Ground state of 13 particles with the inverse-cube repulsion 1/r³ on a cone

13 identical classical particles lie on the cone z = 0.5ρ, ρ ≤ 1 (ρ is the distance from the z axis). Each of the 78 pairs adds v = 1/r³, with r the straight-line distance. Enclose the lowest energy E₀ over all configurations.

Bounds, including the cost of any other n, are rounded outwards (lower ones down, upper ones up). Gaps come from the printed bounds, and shares of the gap are rounded so that they add up.

The tangent in r² at r = 1.47 gives v ≥ 0.78702 − 0.21853r² (rounded outwards). All points lie in a ball of squared radius 1, so Σ_pairs r² ≤ 169, and E₀ ≥ 24.4. A regular 13-gon at ρ = 1 has the distances 0.479, 0.929, 1.326, 1.646, 1.87, 1.985. Unrounded, they give v = 9.120, 1.245, 0.4287, 0.2243, 0.1529, 0.1278, so E₀ ≤ 146.9.

The best of 600 numerical descents (point group Cs), with its particles grouped by place on the meridian, and with distances and energies from the unrounded positions:
particles | ρ | z | azimuths φ (°) | nearest r | Σv within
3 | 0.392 | 0.196 | 72 192 312 | 0.679 | 9.5695
10 | 1 | 0.5 | 0 36 72 108 144 180 216 252 288 324 | 0.61 to 0.62 | 52.9818
Pairs between rows add 34.6775. The total, verified and rounded up, gives E₀ ≤ 97.229.

Let K(x, x′) = Σ_m K_m(s, s′) cos m(φ − φ′), s being the place on the meridian. If each K_m is a positive semidefinite form in a few functions of s, then Σ_ij K, with i = j included, is a sum of squares. Subtracting it and sharing the one-body terms among the pairs gives E₀ ≥ 78 min [v − 2K(x, x′) + W(x) + W(x′)] with W = −K(x, x)/12. With functions adapted to the trial configuration above, a semidefinite program picks K at sampled positions, and the minimum is then bounded rigorously on small cells that cover all positions. Its dual, the relaxed optimum, is a pair distribution that no configuration need have. The table gives its (uncertified) particle count and mean z in zones cut midway between the rows above. Gaps are relative to 13a|v′(a)| = 169, with a = 0.613 the median nearest distance.
functions for m = 0, 1, … | relaxed optimum | lower bound | gap | seconds
3 1 1 1 | 1.01 at 0.07, 11.99 at 0.5 | 58.8 | 23% | 6.0
4 2 2 1 1 | 1.01 at ≈0, 11.99 at 0.5 | 74.9 | 13% | 5.0
5 4 3 2 2 1 1 1 | 3 at 0.2, 10 at 0.5 | 96.15 | 0.64% | 6.6
7 5 5 4 3 3 2 2 2 1 1 1 | 3 at 0.2, 10 at 0.5 | 97.142 | 0.051% | 7.8
9 7 7 6 6 5 4 4 3 3 3 2 2 2 1 1 1 | 3 at 0.2, 10 at 0.5 | 97.160 | 0.041% | 11

A harmonic costs nothing on a thin ring where its own sum vanishes. On the trial's largest row, the unrounded angles give Σ_ij cos m(φ − φ′) = 2×10⁻⁵, 2×10⁻⁸, 0.01, 0.0002, 3×10⁻⁹, 0.0003, 0.04, 2×10⁻⁷, 0.001, 99.84, 0.002, 5×10⁻⁶, 0.13, 0.003 for m = 1 to 14. Of the best kernel's gap of 0.069 (with shares from unrounded values), 44% is the trial's Σ_ij K, led by m = 3 (31%) and m = 7 (10%). Passing from sampled positions to whole cells loses 44%, and the rest is pairs above the minimum.

The number n of particles with z < 0.34375 is 3 in the trial and 3 in the best kernel's relaxed optimum. Once n is fixed, pairs with two, one or no particles there can have separate minima. For n = 3 a new kernel gives 3 × 0.422332 + 30 × 1.267862 + 45 × 1.285796 ≥ 97.163. One more kernel is made for n = 0 to 2 together and one for n = 4 to 13 together (33 s in all), and each n takes the best bound from any kernel, the earlier ones included:
n | E, at least
0 | 114.026
1 | 110.732
2 | 102.523
3 | 97.163
4 | 100.922
5 | 106.679
6 to 13 | 112.093
Every ground state thus has n = 3, and any other n costs at least 3.6 more. In all, 97.163 ≤ E₀ ≤ 97.229, a gap of 0.039% against the tangent's 43%.